Density-matrix conditions for the cation of tropone in the Hubbard model

The neutral parent is C₇H₆O, with the SMILES O=C1C=CC=CC=C1. Its eight heavy atoms, numbered in that order, have one π orbital each, and the eight bonds are 1–2–…–8 and 2–8. The Hamiltonian is H = −t Σ hᵢⱼ + Σ εᵢnᵢ + U Σ nᵢ↑nᵢ↓, where hᵢⱼ = Σσ (c†ᵢσ cⱼσ + h.c.) hops along a bond. Here t = 1 and U = 1, so energies are in units of t. The site energy εᵢ is −1 on oxygen 1, and 0 elsewhere.

We bound E₀, the lowest energy of this finite lattice model with seven π electrons and any spin, by minimizing ⟨H⟩ under conditions that every two-electron density matrix obeys. The dual solutions are verified in interval arithmetic.

Bounds are rounded outwards (lower ones down, upper ones up). Gaps, gains and their percentages come from the printed numbers.

The Hückel levels are −2.199, −1.618, −1.247, −0.714, 0.445, 0.618, 1.802 and 1.912, so seven free electrons leave an open shell, with one in the orbital at −0.714. The best determinant found gives E₀ ≤ −9.3518 and a Lanczos vector of spin 1/2 over 3920 determinants gives E₀ ≤ −9.4608, a correlation energy of 0.1090.

Averaged over spin rotations and the symmetry (3↔8, 4↔7, 5↔6), the one- and two-electron density matrices have 583 distinct entries, which fix ⟨H⟩ and are tied by ⟨Σnᵢ⟩ = 7 and ⟨c†c(Σnᵢ − 7)⟩ = 0. Condition D asks for ⟨A†A⟩ ≥ 0 for every combination A of products cc, which gives blocks of 36 singlet and 28 triplet pairs. Alone, it lets all 21 electron pairs take the ground state of two electrons with the one-body terms divided by 6. That energy is at least −0.6794 for a singlet and −0.6362 for a triplet, so E₀ ≥ 21×(−0.6794) = −14.2674. This puts 6.26 electrons in one orbital.

Q does the same for c†c†, and G for c†c less a constant, with 64 charge and 64 spin operators. T1 and T2 ask for ⟨A†A + AA†⟩ ≥ 0 with A made of ccc or of c†cc, in which three-electron terms cancel; T2 has 512 spin-½ and 224 spin-3/2 operators. Symmetry splits the blocks further.

conditions | largest block | seconds | E₀ ≥ | gap/correlation energy
DQ | 21 | 0.6 | −9.790 | 302%
DG | 34 | 1.4 | −9.5133 | 48%
DQG | 34 | 1.7 | −9.4976 | 34%
DQG + T1 | 85 | 5.5 | −9.4793 | 17%
DQG + T2 terms within a bond | 34 | 1.9 | −9.4976 | 34%
DQG + T2 terms on any two atoms | 92 | 2.9 | −9.4882 | 25%
DQG + T1 + T2 | 260 | 43 | −9.4663 | 5.0%
DQG at Sᶻ = ½, without the spin average | 67 | 17 | −9.4793 | 17%

The optima found violate the missing conditions by these lowest eigenvalues, for A with a unit vector of coefficients over distinct products of spin orbitals.

optimum | Q (singlet, triplet) | G (charge, spin) | T1 (spin ½, 3/2) | T2 (spin ½, 3/2)
D | −2.4, −2.4 | −3.9, −16 | −2.5, −2.5 | −16, −16
DQ | imposed | −0.075, −0.083 | −0.035, −0.015 | −0.13, −0.096
DG | −0.052, −0.0024 | imposed | −0.053, −0.0062 | −0.076, −0.0082
DQG | imposed | imposed | −0.0045, −0.0035 | −0.0061, −0.0061
DQG + T1 | imposed | imposed | imposed | −0.0025, −0.0025

A most violated T2 operator at the DQG optimum has 0%, 64% and 36% of its weight on one, two and three atoms. Of the 0.0313 that T1 and T2 gain together, T1 alone brings 58% and T2 within bonds 0%. Taking one block out of DQG lowers its unrounded bound by 0.102 for G's spin block, 0.018 for D's singlets, 0.016 for G's charge block, 0.015 for Q's singlets and 0.006 for D's triplets, and by under 0.001 for Q's triplets. Some of the uncertified optimal moments compare with the symmetry-averaged trial state's as follows.

moment | DQ | DQG | all five | trial state
⟨n₁⟩ | 1.133 | 1.160 | 1.164 | 1.164
⟨n₂⟩ | 0.845 | 0.841 | 0.840 | 0.840
⟨n₃⟩ | 0.813 | 0.808 | 0.807 | 0.807
⟨n₄⟩ | 0.869 | 0.867 | 0.866 | 0.866
⟨n₅⟩ | 0.830 | 0.824 | 0.824 | 0.824
⟨n₁↑n₁↓⟩ | 0.177 | 0.227 | 0.238 | 0.238
⟨n₂↑n₂↓⟩ | 0.093 | 0.144 | 0.151 | 0.153
⟨n₃↑n₃↓⟩ | 0.067 | 0.117 | 0.126 | 0.128
⟨n₄↑n₄↓⟩ | 0.094 | 0.151 | 0.156 | 0.157
⟨n₅↑n₅↓⟩ | 0.076 | 0.131 | 0.138 | 0.139
⟨h₁₂⟩ | 1.261 | 1.231 | 1.226 | 1.224
⟨h₂₃⟩ | 0.957 | 0.991 | 0.997 | 0.998
⟨h₃₄⟩ | 1.303 | 1.307 | 1.310 | 1.310
⟨h₄₅⟩ | 1.216 | 1.240 | 1.243 | 1.244
⟨h₅₆⟩ | 1.191 | 1.201 | 1.206 | 1.208
⟨S₁·S₂⟩ | −0.359 | −0.199 | −0.182 | −0.179
⟨S₂·S₃⟩ | −0.170 | −0.118 | −0.112 | −0.112
⟨S₃·S₄⟩ | −0.318 | −0.201 | −0.196 | −0.195
⟨S₄·S₅⟩ | −0.272 | −0.181 | −0.175 | −0.174
natural occupation 3 | 1.974 | 1.979 | 1.981 | 1.983
natural occupation 4 | 0.974 | 0.994 | 1.000 | 0.999
natural occupation 5 | 0.026 | 0.018 | 0.014 | 0.013

As the electron number N varies, the first three rungs give these lower bounds.

N | best determinant | trial spin | E₀ ≤ | DQ | DG | DQG | last gap/correlation energy
6 | −8.986 | 0 | −9.110 | −9.370 | −9.134 | −9.128 | 15%
7 | −9.3518 | 1/2 | −9.4608 | −9.790 | −9.5133 | −9.4976 | 34%
8 | −9.419 | 0 | −9.540 | −9.876 | −9.579 | −9.566 | 21%
9 | −8.525 | 1/2 | −8.632 | −8.954 | −8.724 | −8.680 | 45%
10 | −7.417 | 0 | −7.523 | −7.794 | −7.638 | −7.562 | 37%